Relaxation rate of a birth–death process with saturable gain

A count n = 0, 1, 2, … rises by one at rate b(n) = 8(n + 1)/(n + 4) (saturable gain) and falls by one at rate d(n) = n + 0.1n(n − 1) (decay + pairwise competition). Bound the generator's gap Δ, with no cut-off on n.

Bounds are rounded outwards (lower ones down, upper ones up), and the constant B in Hardy's inequality is rounded up. Percentages come from the printed bounds.

For any observable f, the differences f(n+1) − f(n) decay under a tridiagonal matrix whose row n is −d(n), a(n) = b(n) + d(n+1), −b(n+1). Constants drop out, so its lowest level is Δ. A positive trial vector with successive ratios v(n) gives Chen's Barta-type bound Δ ≥ inf κ(n), κ = a(n) − d(n)/v(n−1) − b(n+1)v(n).
With v = 1, κ = (n³ + 14n² + 65n − 20)/[5(n + 4)(n + 5)], and runs −0.2, 0.4, 29/35, 41/35, 22/15, 26/15, …. Its least value is at n = 0, and gives no bound.

From π(n+1)/π(n) = b(n)/d(n+1), the equilibrium π runs 0.0617, 0.1234, 0.1794, 0.1994, 0.1753, 0.1252, 0.0742, 0.0371, 0.0159, 0.0059, …, with median 3. Hardy's inequality gives Δ ≥ 1/(4B), where B is the largest product of a tail's probability and the resistance Σ1/(πb) between it and the median. From the unrounded π, the largest on each side are 0.06168 × 12.03 for n ≤ 0 and 0.2609 × 2.238 for n ≥ 5. So Δ ≥ 1/(4 × 0.743) ≥ 0.336.

To force κ ≥ x, take p(n) = b(n+1)v(n) from the pivots p(n) = a(n) − x − b(n)d(n)/p(n−1):
n | b | d | a | p at x = 1.02, rounded down | at 1.03, up
0 | 2 | 0 | 3 | 1.98 | 1.97
1 | 3.2 | 1 | 5.4 | 2.763 | 2.746
2 | 4 | 2.2 | 7.6 | 3.395 | 3.366
3 | 32/7 | 3.6 | 342/35 | 3.903 | 3.853
4 | 5 | 5.2 | 12 | 4.318 | 4.223
5 | 16/3 | 7 | 43/3 | 4.667 | 4.463
6 | 5.6 | 9 | 16.8 | 4.98 | 4.478
7 | 64/11 | 11.2 | 1068/55 | 5.313 | 3.837
8 | 6 | 13.6 | 22.2 | 5.821 | −0.09661
9 | 80/13 | 16.2 | 327/13 | 7.007 | –
10 | 44/7 | 19 | 198/7 | – | –
As p(9) ≥ b(10), continue with v = 1. Then κ(10 + j) − 1.02 ≥ (10j³ + 389j² + 4971j + 19590)/[50(j + 14)(j + 15)] ≥ 0, so Δ ≥ 1.02. The pivot −0.09661 shows that a finite block has a level at or below 1.03, so Δ ≤ 1.03.

The same two tests, with x optimized:
pivots kept | tail v | Δ ≥ | Δ ≤ | width over the best upper bound | seconds
2 | 1 | 0.240 | 2.05 | 177% | 0.1
4 | 1 | 0.759 | 1.38 | 61% | 0.1
6 | 1 | 0.966 | 1.13 | 16% | 0.1
8 | 1 | 1.0147 | 1.043 | 2.8% | 0.1
10 | 1 | 1.02103 | 1.0241 | 0.30% | 0.1
12 | 1 | 1.02154 | 1.02175 | 0.021% | 0.1
14 | 1 | 1.02156 | 1.02158 | 0.0020% | 0.09

So 1.02156 ≤ Δ ≤ 1.02158, a width of 0.0020% of the upper bound. Hardy reaches 33% of that bound. The test function n has ⟨b⟩/Var n ≈ 4.47/3.82, about 1.15 times that bound (uncertified).